Klein–Gordon levels of a kaon bound to a uniformly charged Sn nucleus, from both sides

In the continuum in three dimensions (ħ = c = 1, unit mass), (E − V)²ψ = (1 − ∇²)ψ with V = −0.365(3 − r²/225)/30 for r < 15 and −0.365/r beyond. This models a fixed nucleus with Z = 50, with rounded parameters and no other forces, and mc² is taken as 493.7 MeV. Bound the lowest positive E for ℓ = 0, ℓ = 1 and ℓ = 2. Errors are relative to the binding energy 1 − E.

Bounds are rounded outwards (lower ones down, upper ones up). Errors come from the printed numbers.

In each sector, and for any φ(r), completing a square gives 1 − ∇² ≥ M = 1 + φ′ + (2ℓ + 2)φ/r − φ². A solution needs (E − V)² ≥ M somewhere, and V ≤ 0, so E ≥ inf L with L = V + √M. From above, a trial energy E < 1 is at or above the level once ⟨(E − V)²⟩ ≥ 1 + ⟨p²⟩ in some state, so any reduced radial function u gives E ≤ ⟨V⟩ + √(1 + ⟨p²⟩ − ⟨V²⟩ + ⟨V⟩²). From a simple start, and with coefficients from convex optimization, each step adds the term that does best and can be rounded and proved in interval arithmetic, with near ties going to the shorter formula. A few of the others, picked by rank, are compared with it, using unrounded and uncertified optima. The tables give L at a few radii, the lower bound's error, and the time to round and prove it. Errors are measured from the middle of a validated node count's interval.

Take ℓ = 0. As V ≥ −0.365/r, N = ½ + √(0.25 − 0.133225) ≈ 0.841724 gives E ≥ N/√(N² + 0.133225) ≥ 0.9174 (283%).
1. With φ = 0.1, M = 0.2/r + 0.99 and L ≥ 0.9738, tightest at r ≈ 9.7.
2. Adding r/√(400 + r²) removes 80% of the error. That gain would be 99% as large with r e^(−0.2r) and 40% with e^(−0.2r). The constant drops out. With φ = 0.207r/√(400 + r²), M = 1 + 0.621/√(400 + r²) − 0.042849r²/(400 + r²) − 0.207r²/(400 + r²)^(3/2) and L ≥ 0.97754, tightest at r ≈ 10.
A node count gives 0.97844599 < E < 0.97844600.
step | L(2) | L(6.5) | L(11) | L(18) | L(30) | error | time
1 | 1.0077 | 0.9761 | 0.9741 | 0.9803 | 0.9862 | 22% | 20 ms
2 | 0.97879 | 0.97796 | 0.97759 | 0.97995 | 0.97959 | 4.2% | 70 ms
u = r e^(−0.11r) has ⟨p²⟩ = 0.0121, ⟨V⟩ ≈ −0.026566 and ⟨V²⟩ ≈ 0.000763, so the root is about 1.006003 and E ≤ 0.97944 (4.6%). u = r e^(−0.224√(r² + 400)) has ⟨p²⟩ ≈ 0.01316769, ⟨V⟩ ≈ −0.02809298 and ⟨V²⟩ ≈ 0.00082538, so the root is about 1.00654435 and E ≤ 0.9784514 (0.025%). The Schrödinger level, near 0.9784853 with its rest mass, is too high by about 0.18%.

Take ℓ = 1. As V ≥ −0.365/r, N = ½ + √(2.25 − 0.133225) ≈ 1.95491 gives E ≥ N/√(N² + 0.133225) ≥ 0.9830 (29%).
1. With φ = 0.14, M = 0.56/r + 0.9804 and L ≥ 0.9842, tightest at r ≈ 14.
2. Adding r e^(−0.2r) removes 78% of the error. That gain would be 85% as large with e^(−0.1r). With φ = 0.159 − 0.049r e^(−0.2r), M = 0.636/r + 0.974719 − 0.245e^(−0.2r) + 0.025382r e^(−0.2r) − 0.002401r²e^(−0.4r) and L ≥ 0.98629, tightest at r ≈ 11 and 37.
3. Adding r e^(−0.1r) removes 59% of the error. That gain would be 97% as large with r/(400 + r²). With φ = 0.134 − 0.059r e^(−0.2r) + 0.0103r e^(−0.1r), M = 0.536/r + 0.982044 + 0.0515e^(−0.1r) − 0.0037904r e^(−0.1r) − 0.295e^(−0.2r) + 0.027612r e^(−0.2r) − 0.00010609r²e^(−0.2r) + 0.0012154r²e^(−0.3r) − 0.003481r²e^(−0.4r) and L ≥ 0.98663, tightest at r ≈ 13 and 25.
A node count gives 0.9868637 < E < 0.9868638.
step | L(6) | L(11) | L(18) | L(26) | L(40) | error | time
1 | 1.0017 | 0.9856 | 0.9855 | 0.9869 | 0.9881 | 20% | 20 ms
2 | 0.98768 | 0.98629 | 0.98732 | 0.98667 | 0.98630 | 4.4% | 80 ms
3 | 0.98668 | 0.98682 | 0.98698 | 0.98664 | 0.98779 | 1.8% | 0.1 s
u = r² e^(−0.13r) has ⟨p²⟩ = 0.0169, ⟨V⟩ ≈ −0.021176 and ⟨V²⟩ ≈ 0.000502, so the root is about 1.008388 and E ≤ 0.98722 (2.7%). u = r^2.78 e^(−0.176r) has ⟨p²⟩ ≈ 0.0165671, ⟨V⟩ ≈ −0.0213481 and ⟨V²⟩ ≈ 0.0005004, so the root is about 1.0082274 and E ≤ 0.986880 (0.12%).

Take ℓ = 2. As V ≥ −0.365/r, N = ½ + √(6.25 − 0.133225) ≈ 2.97321 gives E ≥ N/√(N² + 0.133225) ≥ 0.99254 (2.6%).
1. With φ = 0.1222, M = 0.7332/r + 0.98506716 and L ≥ 0.99249, tightest at r ≈ 15 and ∞.
2. Adding e^(−0.2r) removes 25% of the error. That gain would be 84% as large with r/(100 + r²). With φ = 0.1217 − 0.12e^(−0.2r), M = 0.7302/r + 0.98518911 − 0.72e^(−0.2r)/r + 0.053208e^(−0.2r) − 0.0144e^(−0.4r) and L ≥ 0.99255, tightest at r ≈ 15 and ∞.
3. Adding r/√(1 + r²) removes 38% of the error. That gain would be 74% as large with r/(1 + r). With φ = 5 − 0.4e^(−0.2r) − 4.8815r/√(1 + r²), M = 30/r − 24 − 2.4e^(−0.2r)/r + 4.08e^(−0.2r) − 34.1705/√(1 + r²) + 48.815r/√(1 + r²) − 0.16e^(−0.4r) − 3.9052r e^(−0.2r)/√(1 + r²) − 23.82904225r²/(1 + r²) + 4.8815r²/(1 + r²)^(3/2) and L ≥ 0.99262, tightest at r ≈ 14 and 32.
A node count gives 0.99273196 < E < 0.99273197.
step | L(10) | L(19) | L(28) | L(41) | L(60) | error | time
1 | 0.99769 | 0.99255 | 0.99257 | 0.99257 | 0.99256 | 3.3% | 20 ms
2 | 0.99624 | 0.99270 | 0.99263 | 0.99260 | 0.99260 | 2.5% | 0.1 s
3 | 0.99425 | 0.99286 | 0.99264 | 0.99266 | 0.99276 | 1.5% | 0.2 s
u = r³ e^(−0.12r) has ⟨p²⟩ = 9/625 = 0.0144, ⟨V⟩ ≈ −0.0143850 and ⟨V²⟩ ≈ 0.0002392, so the root is about 1.0071582 and E ≤ 0.992774 (0.58%). u = r³ e^(−0.125√(r² + 100)) has ⟨p²⟩ ≈ 0.01350578, ⟨V⟩ ≈ −0.01398190 and ⟨V²⟩ ≈ 0.00022353, so the root is about 1.00671632 and E ≤ 0.9927345 (0.035%).

Without the node counts, the best bounds above put the steps from one of these levels to the next between 4.03 and 4.62 MeV, and between 2.83 and 3.02 MeV.